The anatomy of a DQG certificate for MoF₆, (10e, 10o)

The model geometry is Oh, with these bond lengths in Å: each Mo–F 1.82. H is the Coulomb Hamiltonian of 10 electrons in the 10 natural orbitals of a ¹Ag CASSCF/def2-SVP (core potential on Mo) solution, with 29 inner orbitals (8 ag, 1 b₁g, 1 b₂g, 1 b₃g, 6 b₁u, 6 b₂u, 6 b₃u) kept full. This finite model is defined by its integrals in double precision, and its lower bounds say nothing about the continuum.

Orbitals (D2h labels; main atomic weights):
1 (ag): σ(Mo–F3, Mo–F6); F3/F6 2p 60%, F1/F4 2p 20%
2 (b₁g): π(Mo–F3, Mo–F6); F3/F6 2p 80%, Mo 4d 19%
3 (b₃g): π(Mo–F1, Mo–F4); F1/F4 2p 82%, Mo 4d 18%
4 (b₂g): π(Mo–F1, Mo–F4); F1/F4 2p 78%, Mo 4d 20%
5 (ag): σ(Mo–F1, Mo–F4); F1/F4 2p 56%, Mo 4d 28%
6 (ag): σ*(Mo–F); Mo 4d 57%, F1/F4 2p 15%
7 (b₂g): π*(Mo–F); Mo 4d 72%, F1/F4 2p 14%
8 (b₃g): π*(Mo–F); Mo 4d 71%, F1/F4 2p 14%
9 (b₁g): π*(Mo–F); Mo 4d 71%, F3/F6 2p 15%
10 (ag): σ*(Mo–F); Mo 4d 42%, F2/F5 2p 10%, non-valence 27%

The determinant Φ with occupations |2222200000⟩ lies at −663.7149 hartree. E is H's lowest singlet eigenvalue, in millihartree (mEh) from there, and −E will be called the correlation energy. Which spin and symmetry blocks of the D, Q and G conditions carry the lower bound, and which squares hold its slack?

Energy bounds are rounded outwards (lower ones down, upper ones up). The gaps and percentages that follow come from the printed numbers, except the channels' shares in Φ and Ψ, which are rounded to add up to 100%.

⟨H⟩ is linear in the one- and two-electron density matrices (the moments), so its minimum under conditions that every state obeys is a lower bound, here certified in interval arithmetic. The minimizing moments are called the optimum. With annihilators a, occupations n = a†a and their total N, ⟨B†B⟩ ≥ 0 for any linear combination B of monomials aa (D), a†a† (Q) or a†a (G). For aaa (T1) or a†aa (T2), the three-electron terms cancel in ⟨B†B + BB†⟩ ≥ 0. T2′ is ⟨B†B + CC†⟩ ≥ 0, where C is of type a†aa and B adds single annihilators to it. The moments are spin-invariant, and obey the sum rules ⟨X(N − 10)⟩ = ⟨XS_z⟩ = 0 for X = 1 or a†a. So the 10 electrons form 15 singlet and 30 triplet pairs, as do the 10 holes. The singlet operators are P(p,q) = (a_p↑a_q↓ + a_q↑a_p↓)/√2, P(p,p) = a_p↑a_p↓ and C(p,q) = (a†_p↑a_q↑ + a†_p↓a_q↓)/√2, and the triplets are represented by R(p,q) = a_p↑a_q↑ and M(p,q) = a†_p↑a_q↓. Each condition thus splits into a singlet and a triplet channel, which are matrices with a row for each operator.

Full CI (4,956 ¹Ag functions) gives a state Ψ with the leading weights |2222200000⟩ 0.955, |2211201100⟩ 0.0058, |2221111000⟩ 0.0045, |2212110100⟩ 0.0038, |2022200020⟩ 0.0035, |1122200011⟩ 0.0035 and occupations 1.984, 1.983, 1.980, 1.980, 1.979, 0.023, 0.020, 0.020, 0.017, 0.013. Ψ proves E ≤ −77.3266 and is numerically exact, so a lower bound's gap to that is its own slack. DQG gives E ≥ −79.73 in 0.7 s, a gap of 2.4034 mEh, or 3.1% of the correlation energy.

The multipliers found write H − L = Σ w B†B, with L the bound and w ≥ 0 in mEh, up to the sum rules and the spin average. So in Φ the squares add up to −L = 79.73 mEh. These are the largest, with the leading terms of each normalized B (all such details are uncertified).
block | terms of B that annihilate Φ | its other terms | w | ⟨B†B⟩ in Φ | product
G singlet Ag | 0.44 C(5,6) − 0.39 C(3,8) + 0.38 C(4,7) + … | −0.19 C(2,2) + 0.17 C(3,3) − 0.15 C(1,1) + 0.15 C(4,4) − 0.10 C(8,3) + … | 1309 | 0.029 | 38.0
G singlet Ag | 0.52 C(1,10) + 0.44 C(2,9) − 0.38 C(1,6) + … | 0.20 C(2,2) − 0.11 C(3,3) + 0.10 C(1,1) − 0.10 C(4,4) + 0.10 C(9,2) + … | 1089 | 0.021 | 22.9
G triplet Ag | 0.57 M(1,10) + 0.54 M(2,9) + 0.36 M(5,6) + … | −0.04 M(9,2) − 0.04 M(10,1) − 0.03 M(6,5) + 0.02 M(6,1) − 0.02 M(7,4) + … | 581 | 0.0056 | 3.25
G triplet Ag | 0.46 M(4,7) − 0.45 M(3,8) + 0.37 M(5,10) + … | 0.03 M(8,3) − 0.03 M(7,4) − 0.03 M(6,5) − 0.02 M(10,5) − 0.01 M(6,1) + … | 737 | 0.0033 | 2.43
That is 84% of the sum.

In Ψ they add up to the gap, and the bound would be exact if every B annihilated Ψ. These are the largest there.
block | terms of B that annihilate Φ | its other terms | w | ⟨B†B⟩ in Ψ | product
G singlet Ag | 0.44 C(5,6) − 0.39 C(3,8) + 0.38 C(4,7) + … | −0.19 C(2,2) + 0.17 C(3,3) − 0.15 C(1,1) + 0.15 C(4,4) − 0.10 C(8,3) + … | 1309 | 0.00027 | 0.353
G singlet Ag | 0.52 C(1,10) + 0.44 C(2,9) − 0.38 C(1,6) + … | 0.20 C(2,2) − 0.11 C(3,3) + 0.10 C(1,1) − 0.10 C(4,4) + 0.10 C(9,2) + … | 1089 | 0.00021 | 0.229
G singlet B₂g | 0.59 C(5,7) + 0.55 C(4,6) + 0.43 C(4,10) + … | −0.02 C(7,5) − 0.02 C(6,4) − 0.01 C(8,2) + … | 308 | 0.00036 | 0.111
G singlet B₂g | 0.52 C(4,10) − 0.36 C(2,8) + 0.35 C(1,7) + … | 0.02 C(7,1) − 0.02 C(8,2) + 0.02 C(9,3) + 0.02 C(10,4) | 61.9 | 0.0016 | 0.0990
That is 33% of the sum.

Each channel's share of those two sums, over all its squares before rounding, and the bound without it:
channel | rows | in Φ | in Ψ | E ≥ without it | factor on the gap
D singlet | 55 | 4% | 7% | −82.13 | ×2.00
D triplet | 45 | 1% | 4% | −79.99 | ×1.11
Q singlet | 55 | 4% | 5% | −81.27 | ×1.64
Q triplet | 45 | 1% | 8% | −80.12 | ×1.16
G singlet | 100 | 82% | 63% | −586 | ×212
G triplet | 100 | 8% | 13% | −85.94 | ×3.58

Without the G singlet, the optimum violates G, for example on orbitals 1 [σ(Mo–F3, Mo–F6)], 5 [σ(Mo–F1, Mo–F4)] and 6, 10 [σ*(Mo–F)]. Take B₁ = a†₆↑a₅↑, B₂ = a†₆↓a₅↓ and B₃ = a†₁↑a₁₀↑.
rounded mean of | Ψ | optimum
B₁†B₁ = n₅↑(1−n₆↑) = n₅↑ − n₅↑n₆↑ | 0.987 | 0.923
B₂†B₂ = n₅↓(1−n₆↓) = n₅↓ − n₅↓n₆↓ | 0.987 | 0.923
B₃†B₃ = (1−n₁↑)n₁₀↑ = n₁₀↑ − n₁↑n₁₀↑ | 0.005 | 0.077
B₁†B₂ = a†₅↑a₆↑a†₆↓a₅↓ = −a†₅↑a†₆↓a₆↑a₅↓ | 0.006 | 0.003
B₁†B₃ = a†₅↑a₆↑a†₁↑a₁₀↑ = −a†₁↑a†₅↑a₁₀↑a₆↑ | −0.009 | −0.260
B₂†B₃ = a†₅↓a₆↓a†₁↑a₁₀↑ = −a†₁↑a†₅↓a₁₀↑a₆↓ | −0.027 | −0.253
For B = B₁ + B₂ + 3B₃, the last column gives ⟨B†B⟩ = 0.923 + 0.923 + 9×0.077 + 2×0.003 − 6×0.260 − 6×0.253 = −0.533, against 1.815 in Ψ.

Without the G triplet, the optimum violates G, for example on orbitals 2 [π(Mo–F3, Mo–F6)] and 9 [π*(Mo–F)]. Take B₁ = a†₉↑a₉↓ and B₂ = a†₂↑a₂↓.
rounded mean of | Ψ | optimum
B₁†B₁ = (1−n₉↑)n₉↓ = n₉↓ − n₉↑n₉↓ | 0.005 | 0.002
B₂†B₂ = (1−n₂↑)n₂↓ = n₂↓ − n₂↑n₂↓ | 0.005 | 0.001
B₁†B₂ = a†₉↓a₉↑a†₂↑a₂↓ = a†₂↑a†₉↓a₉↑a₂↓ | −0.004 | −0.007
In the last column the cross term's size exceeds the Cauchy–Schwarz limit √(0.002×0.001) = 0.001. For B = B₁ + B₂, ⟨B†B⟩ = 0.002 + 0.001 − 2×0.007 = −0.011, against 0.002 in Ψ.

Without the D singlet, the optimum violates D, for example on orbitals 7, 9 [π*(Mo–F)]. Take B₁ = a₉↓a₉↑ and B₂ = a₇↓a₇↑.
rounded mean of | Ψ | optimum
B₁†B₁ = n₉↑n₉↓ | 0.0040 | 0.0052
B₂†B₂ = n₇↑n₇↓ | 0.0034 | 0.0037
B₁†B₂ = a†₉↑a†₉↓a₇↓a₇↑ | 0.0003 | −0.0079
In the last column the cross term's size exceeds the Cauchy–Schwarz limit √(0.0052×0.0037) = 0.0044. For B = B₁ + B₂, ⟨B†B⟩ = 0.0052 + 0.0037 − 2×0.0079 = −0.0069, against 0.0080 in Ψ.

Without the Q singlet, the optimum violates Q, for example on orbitals 2 [π(Mo–F3, Mo–F6)] and 4 [π(Mo–F1, Mo–F4)]. Take B₁ = a†₂↑a†₂↓ and B₂ = a†₄↑a†₄↓.
rounded mean of | Ψ | optimum
B₁†B₁ = (1−n₂↑)(1−n₂↓) = 1 − n₂↑ − n₂↓ + n₂↑n₂↓ | 0.0040 | 0.0032
B₂†B₂ = (1−n₄↑)(1−n₄↓) = 1 − n₄↑ − n₄↓ + n₄↑n₄↓ | 0.0034 | 0.0019
B₁†B₂ = a₂↓a₂↑a†₄↑a†₄↓ = a†₄↑a†₄↓a₂↓a₂↑ | 0.0003 | −0.0065
In the last column the cross term's size exceeds the Cauchy–Schwarz limit √(0.0032×0.0019) = 0.0025. For B = B₁ + B₂, ⟨B†B⟩ = 0.0032 + 0.0019 − 2×0.0065 = −0.0079, against 0.0080 in Ψ.

Without the Q triplet, the optimum violates Q, for example on orbitals 3, 4 [π(Mo–F1, Mo–F4)] and 7, 8 [π*(Mo–F)]. Take B₁ = a†₇↑a†₈↑ and B₂ = a†₃↑a†₄↑.
rounded mean of | Ψ | optimum
B₁†B₁ = (1−n₇↑)(1−n₈↑) = 1 − n₇↑ − n₈↑ + n₇↑n₈↑ | 0.9814 | 0.9806
B₂†B₂ = (1−n₃↑)(1−n₄↑) = 1 − n₃↑ − n₄↑ + n₃↑n₄↑ | 0.0015 | 0.0003
B₁†B₂ = a₈↑a₇↑a†₃↑a†₄↑ = a†₃↑a†₄↑a₈↑a₇↑ | −0.0347 | −0.0345
In the last column the cross term's size exceeds the Cauchy–Schwarz limit √(0.9806×0.0003) = 0.0172. For B = B₁ + 19B₂, ⟨B†B⟩ = 0.9806 + 361×0.0003 − 38×0.0345 = −0.2221, against 0.2043 in Ψ.

Dropping a single symmetry block of G gives these lower bounds, and factors on the gap.
symmetry | rows | singlet | triplet
Ag | 28 | −586 (×212) | −85.00 (×3.19)
B₁g | 24 | −81.81 (×1.87) | −79.86 (×1.05)
B₂g | 24 | −81.57 (×1.77) | −79.76 (×1.01)
B₃g | 24 | −81.15 (×1.59) | −79.76 (×1.01)

Adding three-index channels to DQG, one at a time:
added | rows | E ≥ | gap closed | seconds
T1 doublet | 330 | −78.940 | 33% | 1.8
T1 quartet | 120 | −79.147 | 24% | 0.8
T2′ doublet | 1010 | −77.5016 | 93% | 9.8
T2′ quartet | 450 | −78.869 | 36% | 2.0
all four | 1910 | −77.5016 | 93% | 14